Entropy of a sixteen-vertex model on the square lattice

Each edge of the infinite square lattice is empty (0) or carries a bond (1). A vertex has Boltzmann weight 1 with no bond, one bond, two bonds at a right angle or four bonds; and is otherwise forbidden. Bound κ = lim Z^(1/N), where Z sums these weights on a rectangle of N vertices, with the outgoing edges free. The entropy per vertex is ln κ.

Bounds are rounded outwards (lower ones down, upper ones up). Gaps and percentages come from the printed numbers.

Let λₙ and μₙ be the growth factors of Z per row on an open strip and on a cylinder, with rows of n vertices. Building Z column by column instead uses a matrix S that is symmetric, because the weights are mirror symmetric. Rayleigh's principle for S, with half of a strip as trial vector, gives κ^(n−m) ≥ λₙ/λₘ for even m < n, and tr Sⁿ gives κⁿ ≤ μₙ for even n (Calkin–Wilf).

Each growth factor is the top eigenvalue of a transfer matrix T, in which a row stands for the n edges that lead to the next. Rows equivalent under spatial symmetry form one class. Entry (i, j) sums the weights of all rows of class j that can follow one of class i. Rows that are forbidden, or that nothing can follow, are left out.

With no vertices a row is one free edge, so λ₀ = 2.
Strip of 1, on 0, 1: T = [3 3; 3 1], so λ₁ = 2 + √10 ≈ 5.1623.
Strip of 2, on 00, 01, 11: T = [5 10 5; 5 6 1; 5 2 1] has the characteristic factor x³ − 12x² − 36x + 80, so λ₂ ≈ 14.145.
Cylinder of 2, joined both ways round, on 00, 01, 11: T = [3 6 3; 3 3 0; 3 0 1] has the characteristic factor x³ − 7x² − 12x + 36, so μ₂ ≈ 7.9403.
Strip of 3, on 000, 001, 010, 011, 101, 111: T = [8 16 8 16 8 8; 8 10 8 10 2 2; 8 16 1 2 8 1; 8 10 1 2 2 1; 8 4 8 4 0 0; 8 4 1 2 0 1] maps (45, 31, 29, 21, 21, 15) to (1712, 1184, 1110, 798, 800, 570), so 798/21 ≤ λ₃ ≤ 1110/29. Numerically, λ₃ ≈ 38.116.
Cylinder of 3, on 000, 001, 011, 111: T = [4 12 12 4; 4 9 6 1; 4 6 2 0; 4 3 0 1] has the characteristic factor x³ − 16x² − 74x + 192, so μ₃ ≈ 19.316.
Strip of 4, on 0000, 0001, 0010, 0011, 0101, 0110, 0111, 1001, 1011, 1111: T = [13 26 26 26 26 13 26 13 26 13; 13 16 26 16 16 13 16 3 6 3; 13 26 15 15 15 2 4 13 15 2; 13 16 15 15 5 2 4 3 5 2; 13 16 15 5 13 2 2 3 3 0; 13 26 4 4 4 1 2 13 4 1; 13 16 4 4 2 1 2 3 2 1; 13 6 26 6 6 13 6 1 2 1; 13 6 15 5 3 2 2 1 1 0; 13 6 4 4 0 1 2 1 0 1] maps (44, 30, 29, 21, 20, 20, 14, 21, 14, 10) to (4563, 3123, 3001, 2151, 2025, 2019, 1441, 2155, 1455, 1031), so 2019/20 ≤ λ₄ ≤ 3123/30. Numerically, λ₄ ≈ 103.19.
Cylinder of 4, on 0000, 0001, 0011, 0101, 0111, 1111: T = [7 28 28 14 28 7; 7 22 16 8 10 1; 7 16 10 2 4 1; 7 16 4 7 2 0; 7 10 4 1 2 0; 7 4 4 0 0 1] maps (56, 37, 25, 24, 17, 12) to (3024, 1980, 1362, 1286, 920, 652), so 1980/37 ≤ μ₄ ≤ 1362/25. Numerically, μ₄ ≈ 53.873.
Cylinder of 6, on 000000, 000001, 000011, 000101, 000111, 001001, 001011, 001111, 010101, 010111, 011011, 011111, 111111: T = [18 108 108 108 108 54 216 108 36 108 54 108 18; 18 93 78 78 63 39 126 48 21 48 24 33 3; 18 78 62 48 46 24 64 30 6 16 8 14 2; 18 78 48 60 30 24 60 12 18 24 6 6 0; 18 63 46 30 29 9 26 12 3 8 4 7 1; 18 78 48 48 18 37 88 14 6 14 20 10 1; 18 63 32 30 13 22 38 8 3 6 4 3 0; 18 48 30 12 12 7 16 8 0 2 2 4 1; 18 63 18 54 9 9 18 0 18 9 0 0 0; 18 48 16 24 8 7 12 2 3 5 0 1 0; 18 48 16 12 8 20 16 4 0 0 2 0 0; 18 33 14 6 7 5 6 4 0 1 0 2 0; 18 18 12 0 6 3 0 6 0 0 0 0 1] maps (29, 19, 13, 13, 9, 13, 9, 6, 8, 6, 6, 4, 3) to (11394, 7554, 5170, 4950, 3518, 5066, 3414, 2414, 3213, 2295, 2310, 1629, 1152), so 3414/9 ≤ μ₆ ≤ 1629/4. Numerically, μ₆ ≈ 391.54.

Each eigenvalue lies between a Rayleigh quotient and the largest ratio (Tv)ᵢ/vᵢ of a positive vector (Collatz–Wielandt), and what follows uses those enclosures unrounded, or the exact values. The table skips some odd n, takes the best m, and gives the least gap so far in ln κ over the entropy, Δ ≈ 0.995 per vertex.
n | m | κ ≥ | κ ≤ | gap/Δ | time
1 | 0 | 2.5811 | – | – | <0.01 s
2 | 0 | 2.6594 | 2.8179 | 5.8% | <0.01 s
3 | 2 | 2.6946 | – | 4.5% | <0.01 s
4 | 2 | 2.7009 | 2.7093 | 0.31% | <0.01 s
5 | 4 | 2.7037 | – | 0.21% | <0.01 s
6 | 4 | 2.70422 | 2.70477 | 0.020% | <0.01 s
8 | 6 | 2.704483 | 2.704522 | 0.0014% | <0.01 s
10 | 8 | 2.7045031 | 2.7045060 | 0.00011% | 0.01 s
12 | 10 | 2.70450470 | 2.70450491 | 7.8×10⁻⁶% | 0.04 s
14 | 12 | 2.704504819 | 2.704504835 | 5.9×10⁻⁷% | 0.2 s

Parity matters here: λ₂/λ₁ = 2.740 exceeds κ and μ₃^(1/3) = 2.683 is below κ. In ln κ, the row n = 4 lies 0.13% of Δ below the best lower bound and 0.18% above the best upper one, whereas the naive λ₄^(1/4) = 3.187 lies 16% above the upper.

Altogether 0.9949188341 ≤ ln κ ≤ 0.9949188401. Averaging each vertex weight independently, like Pauling, gives κ ≈ 4 × 10/16 = 2.5000, whose logarithm lies 7.9% of Δ below the lower bound.